Magnetization steps of spins 3/2 on a doubly bridged pair of tetrahedra

All 8 sites have spin s = 3/2. H = Σ J Sᵢ·Sⱼ over 14 bonds:
J = 3 on 1–2, 1–3, 1–4, 2–3, 2–4, 3–4, 5–6, 5–7, 5–8, 6–7, 6–8, 7–8
J = 1 on 3–6, 4–5
Bound the lowest energy E(S) of each total spin. With M the total Sᶻ, which M are provably the ground state's in H − hM?

Bounds on E(S) are rounded outwards (lower ones down, upper ones up). Gaps, steps and percentages come from the printed numbers.

The polarized state has E(12) = 12×6.75 + 2×2.25 = 85.5. A magnon Σ uᵢS⁻ᵢ lowers this by ε if εuᵢ = Σⱼ J sⱼ(uᵢ − uⱼ). Here Σⱼ J sⱼ is 13.5 on {1,2,7,8} and 15 on {3,4,5,6}, which leads to ε(ε − 18)⁴(ε − 21)(ε² − 21ε + 27) = 0. The largest ε is 21. With each spin split into 2s spins 1/2, magnons are bosons whose hard cores and SᶻSᶻ repulsion (J > 0) only raise the energy, so E(12 − k) ≥ 85.5 − 21k, and ε is the saturation field. A mode with this ε has u = 1 on {3,5} and −1 on {4,6}, and 0 elsewhere.

For S = 6, split H − 9M into solvable pieces, whose minima add up to a lower bound. S(A) sums the spins on the sites A, and a ⊗ b → c gives the sizes of two spins and of their sum. M′ is a piece's own M:
  S₃·S₆ is least at 3/2 ⊗ 3/2 → 0: −3.75; likewise S₄·S₅
  1.5 S(1,2,3,4)² − 9M′ is least at spin 2: 1.5×6 − 9×2 = −9; likewise S(5,6,7,8)²
The pieces' fields total 9 on every site. Subtract the squares' s(s+1) terms, 45. The sum is −2×3.75 − 2×9 − 45 = −70.5, so at M = S, E(S) ≥ −70.5 + 9S.

A moment bound minimizes ⟨H⟩ requiring only ⟨O†O⟩ ≥ 0 for spin polynomials O of a given degree (at degree 3, scalars and vectors on connected sites), and that S² acts as S(S+1) in the moments used. From degree 2 it also uses two facts about a sector's lowest state: ⟨[H, Sᵢ·Sⱼ×Sₖ]⟩ = 0, and ⟨[O, [H, O]]⟩ ≥ 0 for O = Σ c Sᵢ·Sⱼ. At S = 6 the sizes are 7 (<0.1 s), 67 (<0.1 s) and 278 (0.2 s) moments. Certified bounds on E(S), with the pieces retuned for each S:
S | multiplets | magnons ≥ | pieces ≥ | degree 1 ≥ | degree 2 ≥ | degree 3 ≥ | trial ≤
11 | 7 | 64.50 | 64.50 | 50.00 | 64.11 | 64.49 | 64.50
10 | 28 | 43.50 | 43.50 | 31.87 | 44.69 | 45.20 | 45.23
9 | 84 | 22.50 | 26.50 | 15.75 | 27.21 | 27.81 | 27.90
8 | 202 | 1.50 | 9.50 | 1.63 | 11.65 | 12.28 | 12.42
7 | 406 | −19.50 | −3.50 | −10.51 | −2.04 | −1.46 | −1.16
6 | 700 | −40.50 | −16.50 | −21.01 | −13.81 | −13.38 | −13.22
5 | 1044 | −61.50 | −25.50 | −30.01 | −23.53 | −23.01 | −22.50
4 | 1351 | −82.50 | −34.50 | −37.51 | −31.60 | −31.08 | −30.87
3 | 1505 | −103.50 | −40.50 | −43.51 | −38.06 | −37.58 | −37.08
2 | 1400 | −124.50 | −46.50 | −48.01 | −42.91 | −42.52 | −42.36
1 | 1000 | −145.50 | −49.50 | −51.01 | −46.14 | −45.88 | −45.47
0 | 364 | −166.50 | −52.50 | −52.51 | −47.74 | −47.65 | −47.64

Relative to the spectrum's width, about 85.5 + 47.64 = 133.14, the worst gaps to the trial energies are 89% for magnons (at S = 0), 3.7% for pieces (at S = 0), 11% for degree 1 (at S = 11), 0.77% for degree 2 (at S = 5) and 0.38% for degree 3 (at S = 5).

M = S is lowest wherever its trial energy − hS is below the lower bound − hS′ of every other spin S′. That proves these steps below saturation:
  M = 0 between h = 0 and −45.88 + 47.64 = 1.76
  M = 1 between h = −45.47 + 47.65 = 2.18 and −42.52 + 45.47 = 2.95
  M = 2 between h = −42.36 + 45.88 = 3.52 and −37.58 + 42.36 = 4.78
  M = 3 between h = −37.08 + 42.52 = 5.44 and −31.08 + 37.08 = 6
  M = 4 between h = −30.87 + 37.58 = 6.71 and −23.01 + 30.87 = 7.86
  M = 5 between h = −22.5 + 31.08 = 8.58 and −13.38 + 22.5 = 9.12
  M = 6 between h = −13.22 + 23.01 = 9.79 and −1.46 + 13.22 = 11.76
  M = 7 between h = −1.16 + 13.38 = 12.22 and 12.28 + 1.16 = 13.44
  M = 8 between h = 12.42 + 1.46 = 13.88 and 27.81 − 12.42 = 15.39
  M = 9 between h = 27.9 − 12.28 = 15.62 and 45.2 − 27.9 = 17.3
  M = 10 between h = 45.23 − 27.81 = 17.42 and 64.5 − 45.23 = 19.27
  M = 11 between h = 64.5 − 45.2 = 19.3 and 85.5 − 64.5 = 21
The widest of these, at 1/2 of the full M, spans 9.4% of the saturation field.